C₅²⁹⁺ as a twisted bow tie: a two-sided bound from Temple's inequality, with the next level bounded by Sturmians

An electron moves around these fixed nuclei, with positions (x, y, z) in bohr:
  1: charge 6 at (0, 0, 0)
  2: charge 6 at (0.08, 0, 0.174)
  3: charge 6 at (−0.08, 0, 0.174)
  4: charge 6 at (0, 0.08, −0.174)
  5: charge 6 at (0, −0.08, −0.174)
E is the ground-state energy. In atomic units, without the constant repulsion between the nuclei, H = −∇²/2 + V, where V is the sum over the nuclei of −(charge)/(distance from the nucleus). Write Δ for ∇².
A variational calculation with many Gaussians gives E ≈ −135.80 (computed). It guides the search, but the proof does not rely on it. The task is to bound E from both sides, without a basis set. Proved bounds are rounded outwards at each step, and the window comes from the printed bounds.

Let E₁ be the next level among states that are even in x and y, as the lowest one is. On these states (H − E)(H − E₁) ≥ 0, as no level lies between. For a trial state with mean ⟨H⟩ < E₁ and variance σ² = ⟨H²⟩ − ⟨H⟩², that gives
  ⟨H⟩ − σ²/(E₁ − ⟨H⟩) ≤ E ≤ ⟨H⟩ (Temple's inequality).
E₁ may be replaced by a proved lower bound that is still above ⟨H⟩, but not by a variational estimate, which is too high. So first bound E₁ from below.

Let T = (k² − ∇²)/2. By the Birman–Schwinger principle, H has as many levels below −k²/2 as −kT⁻¹V has eigenvalues above k. For one nucleus of charge Z, that operator's eigenvalues are Z/n, and its eigenfunctions are the Sturmians of shell n, which are hydrogen-like orbitals that all have the exponent k. Keep the shells n ≤ N on each nucleus, and raise its other eigenvalues to Z/(N + 1). In the inner product ⟨f|T|g⟩, that gives
  −kT⁻¹V ≤ C + F,
where the number C is the sum of Z/(N + 1) over the nuclei, and F is the sum of Z(1/n − 1/(N + 1)) times the projection on each shell that is kept. F has finite rank, so its eigenvalues are those of a small matrix of the Sturmians' overlaps. These are polynomials times exponentials, such as (1 + kR) exp(−kR) for two 1s Sturmians a distance R apart. If C plus F's second largest eigenvalue on these states is at most k, then E₁ ≥ −k²/2. Each step tries one more shell on each group of nuclei, up to N = 3, and keeps the best if it gains enough. Here are the smallest such k, rounded up, as shells are added, where N is listed for the groups of nuclei {1} and {2, 3, 4, 5}:
  N | size of the matrix | C | k | F's two largest eigenvalues | −k²/2, rounded down
  1, 1 | 3 | 15.000 | 18.6 | 4.174, 3.556 | −173
  2, 1 | 5 | 14.000 | 18 | 4.937, 3.947 | −162
  1, 2 | 9 | 11.000 | 16.2 | 6.569, 5.190 | −132 (kept)
  2, 2 | 11 | 10.000 | 15.8 | 7.474, 5.711 | −125
  1, 3 | 21 | 9.000 | 15.4 | 8.395, 6.296 | −119 (kept)
  2, 3 | 23 | 8.000 | 15 | 9.447, 6.899 | −113 (kept)
  3, 3 | 27 | 7.500 | 14.9 | 9.985, 7.330 | −112 (kept)
At k = 14.9, the condition was verified in interval arithmetic, which proves E₁ ≥ −112.

Terms that are alike share a coefficient, and are written as sums:
  Σ is over all the nuclei
  Σ_A is over nucleus 1
  Σ_K is over the pairs (2, 3) and (4, 5), 0.16 apart
  Σ_L is over the pairs (1, 2), (1, 3), (1, 4) and (1, 5), 0.19 apart
  Σ_T is over the triples (1, 2, 3) and (1, 4, 5)
Inside a sum, a, b and d are the electron's distances from the first, second and third nucleus. So |∇a| = 1 and Δa = 2/a, and c = ∇a·∇b is the cosine of the angle between the directions to the two nuclei. Also r² = x² + y² + z².

Now take ψ = P, with P a combination of Slater-like functions, so that Hψ = VP − ΔP/2. The variance is the mean square of Hψ/ψ − ⟨H⟩, the deviation of the local energy. The tables of regions show where that is large, but do not steer the search. Each round scans a fixed list of functions, with exponents and constants sized from the variational calculation, skipping any that are nearly combinations of those in use. Of the candidates that do not raise ⟨H⟩ too far, it keeps the one that gives the least σ². The others shown are sampled afterwards, favouring a low σ² or ⟨H⟩ but leaving out near-ties with the one kept. These rounds are only computed, and the last state is then treated rigorously.

Using the computed E, draw an exponent at random near 0.9√(−2E), and round it. Start with equal orbitals on all the nuclei, P = Σ(exp(−15a)).
Then ⟨H⟩ ≈ −125.0 and σ² ≈ 7000. Temple's correction is about 7000/13 ≈ 540.

Round 1. The variance comes from these regions:
  region | probability | share of σ² | mean deviation there
  within 0.05 of nucleus 1 | 3% | 13% | 80
  within 0.05 of nucleus 2, 3, 4 or 5 | 12% | 74% | 130
  elsewhere | 85% | 13% | −21
Some of the candidates have these Laplacians:
  f = Σ_L((b − a) exp(−15b)), Δf = Σ_L((−2/a + 2/b − 60 + 30a/b − 225a + 225b + 30c) exp(−15b)).
  f = Σ_L(a exp(−15b)), Δf = Σ_L((2/a − 30a/b + 225a − 30c) exp(−15b)).
  f = exp(−15√(0.05 + r²)), Δf = (225r²/(0.05 + r²) + 15r²/((0.05 + r²)√(0.05 + r²)) − 45/√(0.05 + r²)) exp(−15√(0.05 + r²)).
  f = Σ_L((a + b) exp(−7.5a − 7.5b)), Δf = Σ_L((2/a − 15(a + b)/a + 2/b − 15(a + b)/b − 30(1 + c) + 112.5(1 + c)(a + b)) exp(−7.5a − 7.5b)).
With the coefficients that minimize σ² for each of the 82 candidates, the results include:
  function | its coefficient | ⟨H⟩ | σ²
  Σ_L((b − a) exp(−15b)) | 3.1 | −134.04 | 1620
  Σ_L(a exp(−15b)) | −1.8 | −127.70 | 6740
  Σ_T(exp(−5a − 5b − 5d)) | 25 | −134.35 | 255
  exp(−15√(0.05 + r²)) | 56 | −134.58 | 327
  Σ_L((a + b) exp(−7.5a − 7.5b)) | 14 | −134.05 | 235
Keep Σ_L((a + b) exp(−7.5a − 7.5b)). Rounded, P = Σ(exp(−15a)) + 14 Σ_L((a + b) exp(−7.5a − 7.5b)).
Then ⟨H⟩ ≈ −134.0 and σ² ≈ 240. Temple's correction is about 240/22 ≈ 11.

Round 2. The variance comes from these regions:
  region | probability | share of σ² | mean deviation there
  within 0.05 of nucleus 1 | 3% | 10% | −25
  within 0.05 of nucleus 2, 3, 4 or 5 | 5% | 12% | −4
  in between | 91% | 76% | 1
  over 0.3 from every nucleus | 1% | 2% | 19
Some of the candidates have these Laplacians:
  f = r² exp(−15√(0.05 + r²)), Δf = (6 + 225r⁴/(0.05 + r²) + 15r⁴/((0.05 + r²)√(0.05 + r²)) − 105r²/√(0.05 + r²)) exp(−15√(0.05 + r²)).
  f = Σ_K(b² exp(−15a) + a² exp(−15b)), Δf = Σ_K((6 − 30b²/a + 225b² − 60bc) exp(−15a) + (6 − 30a²/b + 225a² − 60ac) exp(−15b)).
  f = Σ_L(exp(−7.5a − 7.5b)), Δf = Σ_L((−15/a − 15/b + 112.5(1 + c)) exp(−7.5a − 7.5b)).
  f = z² exp(−15√(0.02 + r²))/(0.02 + r²), Δf = (2/(0.02 + r²) − 105z²/((0.02 + r²)√(0.02 + r²)) − 14z²/(0.02 + r²)² + 225r²z²/(0.02 + r²)² + 75r²z²/((0.02 + r²)²√(0.02 + r²)) + 8r²z²/(0.02 + r²)³) exp(−15√(0.02 + r²)).
  f = Σ_L(exp(−10a − 10b)), Δf = Σ_L((−20/a − 20/b + 200 + 200c) exp(−10a − 10b)).
With the coefficients that minimize σ² for each of the 81 candidates, the results include:
  function | its coefficient | ⟨H⟩ | σ²
  r² exp(−15√(0.05 + r²)) | −400 | −135.26 | 164
  Σ_K(b² exp(−15a) + a² exp(−15b)) | −12 | −135.16 | 122
  Σ_L(exp(−7.5a − 7.5b)) | 5.2 | −135.52 | 47.7
  z² exp(−15√(0.02 + r²))/(0.02 + r²) | 10 | −134.29 | 179
  Σ_L(exp(−10a − 10b)) | 5.7 | −135.37 | 64.1
Keep Σ_L(exp(−7.5a − 7.5b)). Rounded, P = Σ(exp(−15a)) + 15 Σ_L((a + b) exp(−7.5a − 7.5b)) + 5 Σ_L(exp(−7.5a − 7.5b)).
Then ⟨H⟩ ≈ −135.5 and σ² ≈ 48. Temple's correction is about 48/24 ≈ 2.0.

Round 3. The variance comes from these regions:
  region | probability | share of σ² | mean deviation there
  within 0.05 of nucleus 1 | 5% | 18% | 9
  within 0.05 of nucleus 2, 3, 4 or 5 | 4% | 15% | −11
  in between | 90% | 63% | within ±0.5
  over 0.3 from every nucleus | 1% | 4% | 13
Some of the candidates have these Laplacians:
  f = Σ_K(exp(−12a − 3b) + exp(−3a − 12b)), Δf = Σ_K((−24/a − 6/b + 153 + 72c) exp(−12a − 3b) + (−6/a − 24/b + 153 + 72c) exp(−3a − 12b)).
  f = r² exp(−15√(0.02 + r²)), Δf = (6 + 225r⁴/(0.02 + r²) + 15r⁴/((0.02 + r²)√(0.02 + r²)) − 105r²/√(0.02 + r²)) exp(−15√(0.02 + r²)).
  f = Σ_K(exp(−7.5a − 7.5b)), Δf = Σ_K((−15/a − 15/b + 112.5(1 + c)) exp(−7.5a − 7.5b)).
With the coefficients that minimize σ² for each of the 80 candidates, the results include:
  function | its coefficient | ⟨H⟩ | σ²
  Σ_K(exp(−12a − 3b) + exp(−3a − 12b)) | 16 | −135.752 | 6.58
  Σ_T(exp(−5a − 5b − 5d)) | 7.1 | −135.729 | 10.3
  r² exp(−15√(0.02 + r²)) | −130 | −135.588 | 40.8
  Σ_K(exp(−7.5a − 7.5b)) | 4.7 | −135.722 | 11.0
Keep Σ_K(exp(−12a − 3b) + exp(−3a − 12b)). Rounded, P = Σ(exp(−15a)) + 100 Σ_L((a + b) exp(−7.5a − 7.5b)) + 60 Σ_L(exp(−7.5a − 7.5b)) + 16 Σ_K(exp(−12a − 3b) + exp(−3a − 12b)).
Then ⟨H⟩ ≈ −135.76 and σ² ≈ 6.7. Temple's correction is about 6.7/24 ≈ 0.28.

Round 4. The variance comes from these regions:
  region | probability | share of σ² | mean deviation there
  within 0.05 of nucleus 1 | 4% | 5% | 1.6
  within 0.05 of nucleus 2, 3, 4 or 5 | 5% | 5% | −0.4
  in between | 90% | 79% | −0.1
  over 0.3 from every nucleus | 1% | 11% | 9
Some of the candidates have these Laplacians:
  f = Σ_A(exp(−15a)/(0.5 + a)), Δf = Σ_A((−30/(a(0.5 + a)) + 225/(0.5 + a) − 2/(a(0.5 + a)²) + 30/(0.5 + a)² + 2/(0.5 + a)³) exp(−15a)).
  f = Σ_A(a² exp(−20a)), Δf = Σ_A((6 − 120a + 400a²) exp(−20a)).
  f = Σ_K((a − b)² exp(−7.5a − 7.5b)), Δf = Σ_K((4(a − b)/a − 15(a − b)²/a − 4(a − b)/b − 15(a − b)²/b + 4(1 − c) + 112.5(1 + c)(a − b)²) exp(−7.5a − 7.5b)).
  f = Σ_L((a + b)² exp(−7.5a − 7.5b)), Δf = Σ_L((4(a + b)/a − 15(a + b)²/a + 4(a + b)/b − 15(a + b)²/b + 4(1 + c) − 60(1 + c)(a + b) + 112.5(1 + c)(a + b)²) exp(−7.5a − 7.5b)).
With the coefficients that minimize σ² for each of the 79 candidates, the results include:
  function | its coefficient | ⟨H⟩ | σ²
  Σ_A(exp(−15a)/(0.5 + a)) | no gain (meaning under about 1%)
  Σ_A(a² exp(−20a)) | 300 | −135.7632 | 5.95
  r² exp(−15√(0.05 + r²)) | −940 | −135.7971 | 1.96
  Σ_K((a − b)² exp(−7.5a − 7.5b)) | no gain
  Σ_L((a + b)² exp(−7.5a − 7.5b)) | −46 | −135.8000 | 1.22
Keep Σ_L((a + b)² exp(−7.5a − 7.5b)). Rounded, P = Σ(exp(−15a)) + 73 Σ_L((a + b) exp(−7.5a − 7.5b)) + 22 Σ_L(exp(−7.5a − 7.5b)) + 6.5 Σ_K(exp(−12a − 3b) + exp(−3a − 12b)) − 46 Σ_L((a + b)² exp(−7.5a − 7.5b)).
Then ⟨H⟩ ≈ −135.800 and σ² ≈ 1.2. Temple's correction is about 1.2/24 ≈ 0.050.
One more round finds a smaller σ², but it is below the search's preset floor on σ², so that state is not kept, and the search stops.

For the last state kept, integration with interval arithmetic on boxes, with separate bounds at the nuclei and far away, gives −135.8039 ≤ ⟨H⟩ ≤ −135.7955 and σ² ≤ 1.27. Temple's correction is at most 1.27/23.7 ≤ 0.0536, which proves −135.8575 ≤ E ≤ −135.7955, a window of 0.062.